Cutting a C₂₃H₁₇ radical with four hexagons into fragments: lower bounds in the Hubbard model

The molecule is C₂₃H₁₇, with the SMILES C=Cc1ccccc1C=Cc1cc2c3c(cccc3c1)C=C[CH]2. Its 23 carbons, numbered in that order, have one π orbital each, and the 26 bonds are 1–2–…–20, 21–22–23, 3–8, 11–20, 13–23, 14–19 and 15–21. The Hamiltonian is H = −t Σ hᵢⱼ + U Σ nᵢ↑nᵢ↓, where hᵢⱼ = Σσ (c†ᵢσ cⱼσ + h.c.) hops along a bond. Here t = 1 and U = 4, so energies are in units of t.

We bound E₀, the lowest energy of this finite lattice model with 23 π electrons, using interacting pieces of at most six atoms.

Bounds are rounded outwards (lower ones down, upper ones up, after a tiny safety margin that can shift even round values), unless marked “about”. Gaps and percentages come from the printed numbers.

From above, the best determinant found gives −12.005 and a matrix-product state of bond dimension 300 gives E₀ ≤ −14.598, with a hopping energy of −24.9. For a lower bound, put xᵢ = nᵢ − 1 and qᵢ = xᵢ²/2. Since Σxᵢ = 0, the on-site terms equal 4Σqᵢ. If H is cut into pieces, E₀ is at least the sum of their lowest eigenvalues, each taken over all electron numbers N and spins S (Anderson's bound).

Start with the bonds. Each term is shared equally among those of the 26 pieces that contain it. Like pieces share a row.

piece | how many | N, S | energy ≥
−h₁₂ + 4q₁ + 2q₂ | 1 | 2, 0 | −1.0001
−h₂₃ + 2q₂ + (4/3)q₃ | 13 | 2, 0 | −1.3334
−h₃₈ + (4/3)(q₃ + q₈) | 4 | 2, 0 | −1.4416
−h₄₅ + 2(q₄ + q₅) | 8 | 2, 0 | −1.2361

So E₀ ≥ −1.0001 − 13×1.3334 − 4×1.4416 − 8×1.2361 = −33.9895. The pieces' ground states disagree: ⟨q₂⟩ is 0.100 in {1, 2} but 0.154 in {2, 3} (the symmetry-averaged trial state has 0.098). Moving a little of a term to the piece where it contributes the higher energy raises the sum.

The next table tunes the shares, then adds a free-electron piece that spans the whole graph (its minimum is −Σ|one-electron levels|), and then lets overlapping pieces trade terms Sᵢ·Sⱼ, xᵢxⱼ and longer hops that cancel in the sum. A piece that lies inside a larger one is dropped. A linking piece is a bond that those rings miss, with its neighbours if that makes at most six.

pieces | how many | atoms in each | equal | tuned | free piece | trades | gap/hopping energy | seconds
bonds | 26 | 2 | −33.99 | −33.86 | −25.71 | −25.71 | 45% | 1.6
stars (an atom and its neighbours) | 22 | 3–4 | −20.44 | −17.79 | −17.79 | −17.56 | 12% | 3.1
connected triples | 36 | 3 | −22.42 | −20.30 | −19.87 | −19.83 | 21% | 3.5
hexagons with linking pieces | 8 | 4–6 | −18.51 | −17.34 | −17.25 | −17.06 | 9.9% | 10
connected sets of four | 57 | 4 | −22.26 | −17.34 | −17.34 | −16.69 | 8.4% | 25
bonds with all their neighbours | 25 | 4–6 | −20.03 | −16.83 | −16.83 | −16.17 | 6.3% | 28

For the bonds with all their neighbours, the three steps remove 59%, 0% and 12% of the equal shares' gap. The connected sets of four end above the hexagons with linking pieces, although the latter have up to six atoms. Without the free piece, the tuned bonds do worse than simply dropping U, which gives about −31.15.

Here is a whole certificate on the hexagons with linking pieces, with the shares from the column “tuned” rounded. One piece is left with no terms. Copies are images under the symmetry (12↔20, 13↔19, 16↔21, 17↔22, 18↔23). A piece's slack is its mean in the symmetry-averaged trial state less its bound.

piece | copies | N, S | energy ≥ | slack
−(h₁₂ + h₂₃) − 0.6h₃₄ − 0.5h₃₈ + 4(q₁ + q₂) + 3.9q₃ + 0.6q₄ − 0.1q₈ | 1 | 5, 1/2 | −1.961 | 0.148
−0.4(h₃₄ + h₇₈) + 0.1h₃₈ − (h₄₅ + h₅₆ + h₆₇) − 0.1(q₃ + q₈) + 3.4(q₄ + q₇) + 4(q₅ + q₆) | 1 | 6, 0 | −2.420 | 0.170
−0.6(h₃₈ + h₇₈) − h₈₉ − 0.4h₉,₁₀ + 0.2q₃ + 0.6q₇ + 4.2q₈ + 3.3q₉ + 0.3q₁₀ | 1 | 5, 1/2 | −1.623 | 0.275
−0.6h₉,₁₀ − h₁₀,₁₁ − 0.4(h₁₁,₁₂ + h₁₁,₂₀) + 0.7q₉ + 3.7q₁₀ + 3.3q₁₁ + 0.2(q₁₂ + q₂₀) | 1 | 5, 1/2 | −1.555 | 0.249
−0.6(h₁₁,₁₂ + h₁₁,₂₀ + h₁₃,₁₄ + h₁₄,₁₉) − (h₁₂,₁₃ + h₁₉,₂₀) + 0.7q₁₁ + 3.8(q₁₂ + q₂₀) + 2.2(q₁₃ + q₁₉) + 1.6q₁₄ | 1 | 6, 0 | −3.186 | 0.806
−0.4h₁₃,₁₄ − (h₁₃,₂₃ + h₁₅,₂₁ + h₂₁,₂₂ + h₂₂,₂₃) − 0.5h₁₄,₁₅ + 1.8q₁₃ + 1.2q₁₄ + 2q₁₅ + 4(q₂₁ + q₂₂ + q₂₃) | 2 | 6, 0 | −3.356 | 0.605

So E₀ ≥ −1.961 − 2.420 − 1.623 − 1.555 − 3.186 − 2×3.356 = −17.457. The slacks of all copies add up to 2.858, which is this certificate's gap up to rounding, and 42% of that lies in the piece on {13, 14, 15, 21, 22, 23} and its image. The best entry in the table of all the cuts gives −16.17 ≤ E₀ ≤ −14.598.